One electron on the bare nuclei of C₃H₅OP (SMILES C=CC(=O)P)

The 10 nuclei of C₃H₅OP are fixed by this idealized Z-matrix, in bohr and degrees:
C1
C2 C1 2.55
C3 C2 2.8 C1 120
O4 C3 2.3 C2 125 C1 0
P5 C3 3.45 C2 119 C1 180
H6 C1 2.05 C2 122 C3 0
H7 C1 2.05 C2 121 C3 180
H8 C2 2.05 C1 121 H6 180
H9 P5 2.65 C3 96 C2 −135
H10 P5 2.65 C3 96 C2 135
One nonrelativistic electron in ℝ³ has H = −½Δ − Σ Zᵢ/rᵢ in atomic units. We enclose the deepest levels of this ion, C₃H₅OP⁴⁵⁺.

Bounds are rounded outwards (lower ones down, upper ones up). Percentages come from the printed numbers.

Near a nucleus Z, the other 9 attract by Φ + U₁ + U₂ + …, where the multipole Uₗ has the angular mean square (Mₗrˡ)²/(2l+1), so M₁ is the field. Its 1s level should be near e = −Z²/2 − Φ. Distances are shown rounded, but all sums use them unrounded.
O4: Φ = 6/5.40 + 6/4.53 + 6/2.3 + 15/4.91 + 1/4.92 + 1/7.45 + 1/6.30 + 2×1/5.09 ≈ 8.985, so e ≈ −40.985. The fields, 1.1 from C3, 0.62 from P5, 0.29 from C2, 0.21 from C1 and 5 more, combine to M₁ = 2.05; M₂ = 0.586 and M₃ = 0.217.
P5: Φ = 6/7.77 + 6/5.40 + 6/3.45 + 8/4.91 + 1/8.51 + 1/9.41 + 1/5.60 + 2×1/2.65 ≈ 6.409, so e ≈ −118.909. The fields, 0.50 from C3, 0.33 from O4, 0.21 from C2, 0.14 from H9 and 5 more, combine to M₁ = 1.11; M₂ = 0.186 and M₃ = 0.066.

Cutting space into disjoint balls and their exterior, with Neumann conditions, lowers every level. For a nucleus alone in a ball of radius d, the slopes of hydrogen's regular s and p solutions at Zd give floors, in units of Z²: P (d = 1) has its first two levels above −0.501×225 and −0.126×225; O (d = 0.7) has its first two levels above −0.503×64 and −0.181×64; C (d = 0.7) has no level under −0.522×36; H (d = 0.6) has no level under −2.557. In P5's ball the others attract by at most Σ Z/(distance − 1) ≈ 6/6.77 + 6/4.40 + 6/2.45 + 8/3.91 + 1/7.51 + 1/8.41 + 1/4.60 + 2×1/1.65, which rounds up to 8.5. The exterior's potential is harmonic, so it is lowest on some ball's surface. For each ball, here are that attraction, the floors under its first two levels, and the floor under the potential on its surface.
ball | others | first | second | surface
C1 | 10.7 | −29.5 | – | −19.3
C2 | 13.1 | −31.9 | – | −21.7
C3 | 16.1 | −34.9 | – | −24.7
O4 | 11.2 | −43.4 | −22.8 | −22.7
P5 | 8.5 | −121.3 | −36.9 | −23.5
H9 (the worst H) | 13.0 | −15.6 | – | −14.7
So at most 2 levels lie under ρ = −36.9, set by P5's second level, and the ground energy is at least −121.3, against −1058 for the united atom. The balls tried give no ρ a full hartree above the 1s levels of C, so those aren't enclosed.

With that count, Temple's lower bound lies about σ²/(−36.9 − e) under the energy of a trial function with variance σ². A plain 1s has σ² ≈ M₁²/Z² + 9M₂²/2Z⁴ + 45M₃²/Z⁶. The factor 1 + Σ Uₗ(1/(lZ²) + r/((l+1)Z)), over l ≤ L, cancels those multipoles and gains about 9M₁²/4Z⁴ + 15M₂²/2Z⁶ + 525M₃²/8Z⁸.
O4: σ² ≈ 2.05²/64 + 0.586²/910 + 0.217²/5825 ≈ 0.066, and with every remainder bounded it is at most 0.067, costing 0.067/4.09 = 0.016. Polarizing gains 0.0023 + 9.8×10⁻⁶ + 1.8×10⁻⁷, and leaves σ² ≤ 0.00059, 5.6×10⁻⁵, 4.4×10⁻⁵ for L = 1, 2, 3.
P5: σ² ≈ 1.11²/225 + 0.186²/11250 + 0.066²/253125 ≈ 0.0055, and with every remainder bounded it is at most 0.0056, costing 0.0056/82.0 = 6.8×10⁻⁵. Polarizing gains 5.5×10⁻⁵ + 2.3×10⁻⁸ + 1.1×10⁻¹⁰, and leaves σ² ≤ 3.5×10⁻⁶, 4.1×10⁻⁸, 2.2×10⁻⁸ for L = 1, 2, 3.

Lehmann's method treats the 2 functions together: if (H−λ)(H−ρ) is negative on the span of m of them, m levels lie between λ and ρ. Terms between sites are bounded by Cauchy–Schwarz. This and Ritz's upper bounds take 0.2 s of interval arithmetic. The table has each level's enclosure without polarization, its widths before rounding as L grows, and the best enclosure.
level | near | L=0 | widths at L=1, 2, 3 | best | width/Φ
1 | P5 | [−118.908662, −118.908594] | 4×10⁻⁸, 5×10⁻¹⁰, 2×10⁻¹⁰ | [−118.908649640, −118.908649639] | 2×10⁻⁸%
2 | O4 | [−41.002, −40.984] | 0.0001, 1×10⁻⁵, 9×10⁻⁶ | [−40.987276, −40.987266] | 0.0001%

To more digits O4's e is in [−40.9849376, −40.9849375], so level 2 lies between 0.00232 and 0.00234 below it. The balls' −121.3 was 2.0% too low.